Concavity between exact solutions for a sextic potential on the half-line

(a) A particle on the half-line x > 0, with ψ(0) = 0, has H = −d²/dx² + V with V = x⁶/16 − x⁴/4 − 4x²/3 (ħ²/2m = 1). E₀ is its lowest energy. Enclose E₀ using nearby potentials whose lowest states are known in closed form.
(b) As in (a), with V = 9x⁶/4 − 3x⁴/2 − 37x²/4.
(c) As in (a), with V = 9x⁶ − 3x⁴ − 75x²/4.

Bounds, including those on roots, are rounded outwards (lower ones down, upper ones up). Gaps and percentages come from the rounded numbers as printed.

(a) Writing ψ = xf(x) makes f a radial function in 3 dimensions, with ∇²f = f″ + 2f′/x and weight x².

Let λ be the coefficient of x² in V, here −4/3. The lowest level E(λ) is a minimum of linear functions, so it is concave. With φ = e^(x²/4 − x⁴/16),
  Hφ = [(λ + 1)x² − 3/2]φ
  H(x²φ) = [(λ + 2)x⁴ − 7x²/2 − 6]φ
  H(x⁴φ) = [(λ + 3)x⁶ − 11x⁴/2 − 20x²]φ
At λ = −N − 1, H keeps polynomials of degree N in x², times φ. The N + 1 eigenfunctions so found have at most N nodes in x > 0, so they are the lowest.

N = 0, λ = −1: E = −3/2.

N = 1, λ = −2: the matrix [[−3/2, −6], [−1, −7/2]] has the characteristic polynomial E² + 5E − 3/4, with lowest root −5/2 − √7, between −5.1458 and −5.1457.

N = 2, λ = −3: the matrix [[−3/2, −6, 0], [−2, −7/2, −20], [0, −1, −11/2]] has the characteristic polynomial E³ + 21E²/2 + 3E/4 − 537/8, with lowest root between −9.711 and −9.7109.

The chord from N = 0 to 1 lies under the curve, so E₀ ≥ (2/3)(−1.5) + (1/3)(−5.1458) ≥ −2.7153. The chord from N = 2 to 1, continued, lies over it: E₀ ≤ (5/3)(−5.1457) − (2/3)(−9.711) ≤ −2.1021.

A trial state does better. Take f = φ = x⁴ e^(−3x²/4), so that f′/φ = 4/x − 3x/2. Averaging over the normalized φ², ⟨xⁿ⁺²⟩/⟨xⁿ⟩ = (n + 11)/3, so ⟨1/x²⟩ = 1/3, ⟨x²⟩ = 11/3, ⟨x⁴⟩ = 143/9 and ⟨x⁶⟩ = 715/9. Then
  kinetic = ⟨9x²/4 − 12 + 16/x²⟩ = 33/4 − 12 + 16/3 = 19/12
  potential = ⟨x⁶/16 − x⁴/4 − 4x²/3⟩ = 715/144 − 143/36 − 44/9 = −187/48
and E₀ ≤ 19/12 − 187/48 = −37/16 = −2.3125.

So −2.7153 ≤ E₀ ≤ −2.3125, a gap of 14% of the zero-point energy (2.79). Numerically (uncertified) E₀ ≈ −2.60022. On the same scale the lower bound misses it by 4.1%, and the upper bounds −2.1021 and −2.3125 by 18% and 10%.

(b) Let λ be the coefficient of x² in V, here −37/4. With φ = e^(x²/4 − 3x⁴/8),
  Hφ = [(λ + 29/4)x² − 3/2]φ
  H(x²φ) = [(λ + 53/4)x⁴ − 7x²/2 − 6]φ
  H(x⁴φ) = [(λ + 77/4)x⁶ − 11x⁴/2 − 20x²]φ
At λ = −6N − 29/4, H keeps polynomials of degree N in x², times φ.

N = 0, λ = −29/4: E = −3/2.

N = 1, λ = −53/4: the matrix [[−3/2, −6], [−6, −7/2]] has the characteristic polynomial E² + 5E − 123/4, with lowest root −5/2 − √37, between −8.5828 and −8.5827.

N = 2, λ = −77/4: the matrix [[−3/2, −6, 0], [−12, −7/2, −20], [0, −6, −11/2]] has the characteristic polynomial E³ + 21E²/2 − 637E/4 − 4377/8, with lowest root between −17.7388 and −17.7387.

The chord from N = 0 to 1 lies under the curve, so E₀ ≥ (2/3)(−1.5) + (1/3)(−8.5828) ≥ −3.861. The chord from N = 2 to 1, continued, lies over it: E₀ ≤ (5/3)(−8.5827) − (2/3)(−17.7388) ≤ −2.4786.

A trial state does better. Take f = (1 + 6x²)φ with φ = e^(−3x²/2), so that f′/φ = 9x − 18x³. Averaging over the normalized φ², ⟨xⁿ⁺²⟩/⟨xⁿ⟩ = (n + 3)/6, so ⟨x²⟩ = 1/2, ⟨x⁴⟩ = 5/12, ⟨x⁶⟩ = 35/72, ⟨x⁸⟩ = 35/48 and ⟨x¹⁰⟩ = 385/288. Then
  norm = ⟨36x⁴ + 12x² + 1⟩ = 15 + 6 + 1 = 22
  kinetic = ⟨324x⁶ − 324x⁴ + 81x²⟩ = 315/2 − 135 + 81/2 = 63
  potential = ⟨81x¹⁰ − 27x⁸ − 1395x⁶/4 − 225x⁴/2 − 37x²/4⟩ = 3465/32 − 315/16 − 5425/32 − 375/8 − 37/8 = −2119/16
and E₀ ≤ (63 − 2119/16)/22 = −101/32 < −3.1562.

So −3.8610 ≤ E₀ ≤ −3.1562, a gap of 12% of the zero-point energy (6.09). Numerically (uncertified) E₀ ≈ −3.62287. On the same scale the lower bound misses it by 3.9%, and the upper bounds −2.4786 and −3.1562 by 19% and 7.7%.

(c) Let λ be the coefficient of x² in V, here −75/4. With φ = e^(x²/4 − 3x⁴/4),
  Hφ = [(λ + 59/4)x² − 3/2]φ
  H(x²φ) = [(λ + 107/4)x⁴ − 7x²/2 − 6]φ
  H(x⁴φ) = [(λ + 155/4)x⁶ − 11x⁴/2 − 20x²]φ
At λ = −12N − 59/4, H keeps polynomials of degree N in x², times φ.

N = 0, λ = −59/4: E = −3/2.

N = 1, λ = −107/4: the matrix [[−3/2, −6], [−12, −7/2]] has the characteristic polynomial E² + 5E − 267/4, with lowest root −5/2 − √73, between −11.0441 and −11.044.

N = 2, λ = −155/4: the matrix [[−3/2, −6, 0], [−24, −7/2, −20], [0, −12, −11/2]] has the characteristic polynomial E³ + 21E²/2 − 1405E/4 − 8985/8, with lowest root between −23.4407 and −23.4406.

The chord from N = 0 to 1 lies under the curve, so E₀ ≥ (2/3)(−1.5) + (1/3)(−11.0441) ≥ −4.6814. The chord from N = 2 to 1, continued, lies over it: E₀ ≤ (5/3)(−11.044) − (2/3)(−23.4407) ≤ −2.7795.

A trial state does better. Take f = (1 + 7x²)φ with φ = e^(−9x²/4), so that f′/φ = 19x/2 − 63x³/2. Averaging over the normalized φ², ⟨xⁿ⁺²⟩/⟨xⁿ⟩ = (n + 3)/9, so ⟨x²⟩ = 1/3, ⟨x⁴⟩ = 5/27, ⟨x⁶⟩ = 35/243, ⟨x⁸⟩ = 35/243 and ⟨x¹⁰⟩ = 385/2187. Then
  norm = ⟨49x⁴ + 14x² + 1⟩ = 245/27 + 14/3 + 1 = 398/27
  kinetic = ⟨3969x⁶/4 − 1197x⁴/2 + 361x²/4⟩ = 1715/12 − 665/6 + 361/12 = 373/6
  potential = ⟨441x¹⁰ − 21x⁸ − 3807x⁶/4 − 531x⁴/2 − 75x²/4⟩ = 18865/243 − 245/81 − 1645/12 − 295/6 − 25/4 = −57295/486
and E₀ ≤ (373/6 − 57295/486)/(398/27) = −13541/3582 < −3.7802.

So −4.6814 ≤ E₀ ≤ −3.7802, a gap of 11% of the zero-point energy (8.44). Numerically (uncertified) E₀ ≈ −4.36029. On the same scale the lower bound misses it by 3.8%, and the upper bounds −2.7795 and −3.7802 by 19% and 6.9%.